Gap of a frustration-free condensate with 4 modes

N bosons with annihilators a, b, c, d have the Hamiltonian H/N, where H = 3B₁†B₁ + 3B₂†B₂ + 3B₃†B₃ + 3B₄†B₄ + B₅†B₅ + B₆†B₆ and
B₁ = ac − ad
B₂ = ac − 2b²
B₃ = ad − 2b²
B₄ = bc − bd
B₅ = c² − d²
B₆ = cd − d²
Bound the least nonzero level Δ as N → ∞.

All bounds are rounded outwards (lower ones down, upper ones up).

H is a sum of positive terms hᵢⱼ, one for each pair of particles. On monomials in the creation operators it acts by differentiation, and is an integer matrix. It conserves n(b) + 2n(c) + 2n(d). Two particles: H = [[6,−3,−12], [−3,6,−12], [−6,−6,48]] on ac,ad,b²; H = [[3,−3], [−3,3]] on bc,bd; H = [[2,0,−2], [0,1,−2], [−2,−1,4]] on c²,cd,d²; and H = 0 on any other pair. So a pair term has norm 51.

Upper bounds. A condensate φ on which every B vanishes has zero energy. Move one boson to an eigenvector of the weighted sum of ∇B∇Bᵀ/|φ|². That state is an eigenstate of H/N up to an error of order 1/√N, so each nonzero eigenvalue x is at least Δ. A search for condensates with low x gave these examples. By amplitudes a:b:c:d,
1:0:0:0 has [[0,0,0,0], [0,0,0,0], [0,0,6,−3], [0,0,−3,6]], x²(x − 3)(x − 9) = 0, so Δ ≤ 3.
0:0:1:1 has [[6,0,0,0], [0,0,0,0], [0,0,5,−5], [0,0,−5,5]]/2, x²(x − 3)(x − 5) = 0, so Δ ≤ 3.
1:4:32:32 has [[6144,−3072,96,96], [−3072,1536,−48,−48], [96,−48,5174,−5171], [96,−48,−5171,5174]]/2065, x²(2065x − 7683)(413x − 2069) = 0, so Δ ≤ 3.721.
1:1:2:2 has [[24,−48,6,6], [−48,96,−12,−12], [6,−12,29,−26], [6,−12,−26,29]]/10, x²(2x − 11)(10x − 123) = 0, so Δ ≤ 11/2.
1:2:8:8 has [[384,−384,24,24], [−384,384,−24,−24], [24,−24,338,−335], [24,−24,−335,338]]/133, x²(133x − 673)(133x − 771) = 0, so Δ ≤ 673/133.

Lower bounds. H² sums products of pair terms that coincide (≥ 0), share one particle (T) or are disjoint (R ≥ 0). If T + tR ≥ κH for n particles and some fixed t, averaging over the n-subsets of N particles gives T + tR(n − 3)/(N − 3) ≥ κH(N − 2)/(n − 2). For large N the left side is at most H², so Δ ≥ κ/(n − 2). For n = 3, κ is the least generalized eigenvalue away from the zero mode. On the classes of connected states on which H acts:
a²c,a²d,ab²: H = [[12,−6,−12], [−6,12,−12], [−12,−12,48]], T = [[90,−72,−36], [−72,90,−36], [−36,−36,144]], (κ − 3)(κ − 9) = 0, κ = 3
abc,abd,b³: H = [[9,−6,−36], [−6,9,−36], [−6,−6,144]], T = [[198,90,−3456], [90,198,−3456], [−576,−576,13824]], (5κ − 36)(κ − 96) = 0, κ = 36/5
ac²,acd,ad²,b²c,b²d: H = [[14,−3,−2,−12,0], [−6,13,−8,−12,−12], [−2,−4,16,0,−12], [−12,−6,0,54,−6], [0,−6,−12,−6,54]], T = [[120,−39,−24,−168,132], [−78,126,−138,−48,−24], [−24,−69,180,144,−180], [−168,−24,144,684,−540], [132,−12,−180,−540,684]], (κ − 3)(725κ³ − 27963κ² + 318540κ − 1052244) = 0, κ = 3
bc²,bcd,bd²: H = [[8,−3,−2], [−6,7,−8], [−2,−4,10]], T = [[42,−21,0], [−42,60,−78], [0,−39,78]], 19κ² − 261κ + 819 = 0, κ = 4.851
c³,c²d,cd²,d³: H = [[6,0,−2,0], [0,4,−2,−6], [−6,−2,6,−6], [0,−2,−2,12]], T = [[24,0,−12,12], [0,18,−2,−48], [−36,−2,36,−66], [12,−16,−22,102]], 3κ³ − 48κ² + 225κ − 320 = 0, κ = 2.818
So Δ ≥ 2.81.
For n = 4, t = 1, κ is the least generalized eigenvalue away from the zero mode. On the worst classes of connected states on which H acts:
a³c,a³d,a²b²: H = [[18,−9,−12], [−9,18,−12], [−18,−18,48]], T + R = [[270,−216,−72], [−216,270,−72], [−108,−108,288]], (κ − 6)(κ − 18) = 0, κ = 6
a²c²,a²cd,a²d²,ab²c,ab²d,b⁴: H = [[26,−6,−2,−12,0,0], [−12,25,−14,−12,−12,0], [−2,−7,28,0,−12,0], [−24,−12,0,60,−9,−72], [0,−12,−24,−9,60,−72], [0,0,0,−6,−6,288]], T + R = [[564,−222,−12,−348,204,864], [−444,612,−564,−156,−132,1728], [−12,−282,684,216,−360,864], [−696,−156,432,1944,−504,−20736], [408,−132,−720,−504,1944,−20736], [144,144,144,−1728,−1728,69120]], κ = 8.378
ac³,ac²d,acd²,ad³,b²c²,b²cd,b²d²: H = [[24,−3,−2,0,−12,0,0], [−9,22,−8,−6,−12,−12,0], [−6,−8,24,−15,0,−12,−12], [0,−2,−5,30,0,0,−12], [−18,−6,0,0,62,−6,−2], [0,−12,−12,0,−12,61,−14], [0,0,−6,−18,−2,−7,64]], T + R = [[456,−90,−60,48,−384,132,48], [−270,438,−242,−156,−144,−216,360], [−180,−242,564,−624,336,−228,−96], [48,−52,−208,786,48,168,−456], [−576,−72,168,72,1680,−618,−156], [396,−216,−228,504,−1236,1656,−1500], [72,180,−48,−684,−156,−750,1944]], κ = 6
c⁴,c³d,c²d²,cd³,d⁴: H = [[12,0,−2,0,0], [0,9,−2,−6,0], [−12,−3,10,−6,−12], [0,−6,−4,15,−12], [0,0,−2,−3,24]], T + R = [[120,0,−32,12,24], [0,90,−12,−96,96], [−192,−18,136,−72,−264], [48,−96,−48,246,−360], [24,24,−44,−90,504]], 19κ⁴ − 1010κ³ + 18792κ² − 145512κ + 399056 = 0, κ = 7.104
So Δ ≥ 3.

Lower bounds on Δ as n grows. Knabe's version uses only the n-particle gap ε and the pair term's norm, and the other columns are κ/(n − 2):
n | largest matrix | gap ε of H ≥ | Knabe (ε − 51)/(n − 2) | t = 0 | t = 1 | t = 100 | seconds
3 | 5 | 4.288 | none | 2.81 | 2.81 | 2.81 | 0.06
4 | 7 | 8.573 | none | 2.84 | 3 | 3 | 0.08
5 | 9 | 14.29 | none | 2.84 | 3 | 3 | 0.08
7 | 15 | 29.41 | none | 2.85 | 3 | 3 | 0.1
10 | 26 | 44.49 | none | 2.85 | 3 | 3 | 0.2
15 | 51 | 69.54 | 1.42 | 2.85 | 3 | 3 | 0.6
25 | 126 | 119.5 | 2.97 | 2.85 | 3 | 3 | 8

So Δ = 3 exactly. A worst state (uncertified) at n = 25, t = 100 has mean composition 95:3:1:1%, against 100:0:0:0% for the nearest tied best condensate above.